A spin-1 Coulomb problem with Weyl spin–orbit coupling, in a Zeeman field

In effective atomic units, H = ½p² + 0.6S·p − S_z − 1/r, with spin-1 matrices S. Enclose E, the lowest level with J_z = L_z + S_z = 2, in the 3D continuum.

Bounds are rounded outwards (lower ones down, upper ones up). Gaps and percentages come from the printed numbers.

Without the attraction, H₀ has the lowest band ½p² − √((0.6p_x)² + (0.6p_y)² + (0.6p_z − 1)²). At its minimum the spin lies along the field, and the energy is E₀ = −0.6²/2 − 1 = −1.18.

Absorbing the coupling into a matrix gauge field costs at most (0.36 + 0.36)/2, so the diamagnetic inequality gives E ≥ −0.5 − 0.36 − 1 = −1.86. Giving 0.225p² to the attraction puts its lowest level in this sector, n = 2, at −0.125/0.45. Then the band of H₀ − 0.225p² starts at −0.6²/1.1 − 1 = −73/55. Together, E ≥ −1.6051. From above, the trial function r e^(−λr) with nℓ, m, spin = 2p, 1, +1 has ⟨H⟩ = 0.5λ² − 0.5λ − 1, and λ = 0.5 gives E ≤ −1.125.

To prove E ≥ ε, show that H − ε has no negative eigenvalue. For a share t of the kinetic energy, write H − ε = [t(p² + λ²)/2 − 1/r] + W. The bracket is diagonal in the Sturmians, which are Coulomb functions with the common exponent λ and ⟨1/r⟩ = 1, here times i^ℓ. Its entries are tλn − 1, with n = radial nodes + ℓ + 1, so only the first few are negative. If W ≥ 0, then W ≥ WP(PWP)⁻¹PW for any projector P (Aronszajn), and with P on a few Sturmians that leaves a finite matrix. For one function φ, with w = ⟨s, Wφ⟩ on each Sturmian s, the determinant changes sign, so that one negative eigenvalue is lifted, if ⟨φ, Wφ⟩ + Σw²/(tλn − 1) < 0. Sturmians left out of a table have w = 0.

Take t = 0.4, λ = 1 and ε = −1.51. Then the band of H₀ − 0.2p² starts at −0.6²/1.2 − 1 = −1.3. That is at least ε + tλ²/2 = −1.31, so W ≥ 0. For the single Sturmian φ with nℓ, m, spin = 2p, 1, +1,
  Wφ = [1.2/r + 1.01 + 0.6S·p − S_z]φ.
The table has each operator's element between s and φ at λ = 1. By scaling, w is their sum with the weights 1.01, 0.6 and −1, plus 1.2 for s = φ.
s (nℓ, m, spin) | overlap | S·p | S_z | w | tλn − 1 | w²/(tλn − 1)
2p, 1, +1 | 2 | 0 | 2 | 1.220 | −0.2 | −7.442
3p, 1, +1 | −1 | 0 | −1 | −0.01000 | 0.2 | 5.0e-4
3d, 2, 0 | 0 | −√2 | 0 | −0.8485 | 0.2 | 3.600
3d, 1, +1 | 0 | 1 | 0 | 0.6000 | 0.2 | 1.800
The last column and ⟨φ, Wφ⟩ = 1.220 add up to −0.82 < 0. That lifts the bracket's only negative entry, so E ≥ −1.51.

Now P takes all Sturmians with n ≤ N. The upper bound is Rayleigh–Ritz's in the same shells, with its own λ, and both are checked in interval arithmetic.
N | functions | λ | t | lower | upper | gap/binding | seconds, given λ
2 | 1 | 1 | 0.4 | −1.51 | −1.12 | 2.5 | 0.009
3 | 4 | 1 | 0.32 | −1.425 | −1.261 | 1.1 | 0.009
4 | 10 | 1 | 0.27 | −1.382 | −1.311 | 0.46 | 0.009
6 | 31 | 1 | 0.218 | −1.3396 | −1.3323 | 0.047 | 0.01
8 | 64 | 0.8 | 0.27 | −1.33473 | −1.33429 | 0.0028 | 0.01
11 | 136 | 0.8 | 0.27 | −1.3344570 | −1.3344522 | 3.1e-5 | 0.03
15 | 274 | 0.8 | 0.27 | −1.3344543681 | −1.3344543587 | 6.1e-8 | 0.08
The binding energy obeys 0.1544543587 ≤ E₀ − E ≤ 0.1544543681, and relative gaps use its lower end. The earlier lower bounds fall short of the best upper one by 340% (diamagnetic inequality), 175% (shared kinetic energy) and 114% (one-function projection).

Perturbation theory from −1/8 adds −1 at first order, and −0.54 (ℓ = 2) at second order. Its total, −1.665, is below the best lower bound by 214% of the binding energy.

Keeping only the lowest angular momenta, at N = 11 and the same λ, with t searched afresh:
max ℓ | its weight in ψ at N = 15 (uncertified) | lower | upper
1 | 0.3414 | −1.51 | −1.12
2 | 0.3729 | −1.429 | −1.267
3 | 0.1912 | −1.375 | −1.314
4 | 0.0683 | −1.350 | −1.3288
5 | 0.0198 | −1.3382 | −1.3329

The best Ritz function's moments (uncertified), with the first trial's in brackets, are ⟨1/r⟩ ≈ 0.301 (0.250), ⟨r⟩ ≈ 4.11 (5.00), ⟨S·p⟩ ≈ −0.692 (0) and ⟨S_z⟩ ≈ 0.976 (1.00).

Other levels, bounded the same way:
sector | level | lower | upper | level − E ≥ | ≤
J_z = 1 | 1 | −1.73979 | −1.73974 | −0.40534 | −0.40528
J_z = 0 | 1 | −1.35580 | −1.35579 | −0.02135 | −0.02133
J_z = −1 | 1 | −1.25338 | −1.25336 | 0.08107 | 0.08110

Varying a factor on the coupling:
factor | E₀ | binding at least | at most
0.3 | −1.016 | 0.12782 | 0.12783
0.7 | −1.088 | 0.13992 | 0.13993
1 | −1.18 | 0.15445 | 0.15446
1.4 | −1.3528 | 0.17963 | 0.17964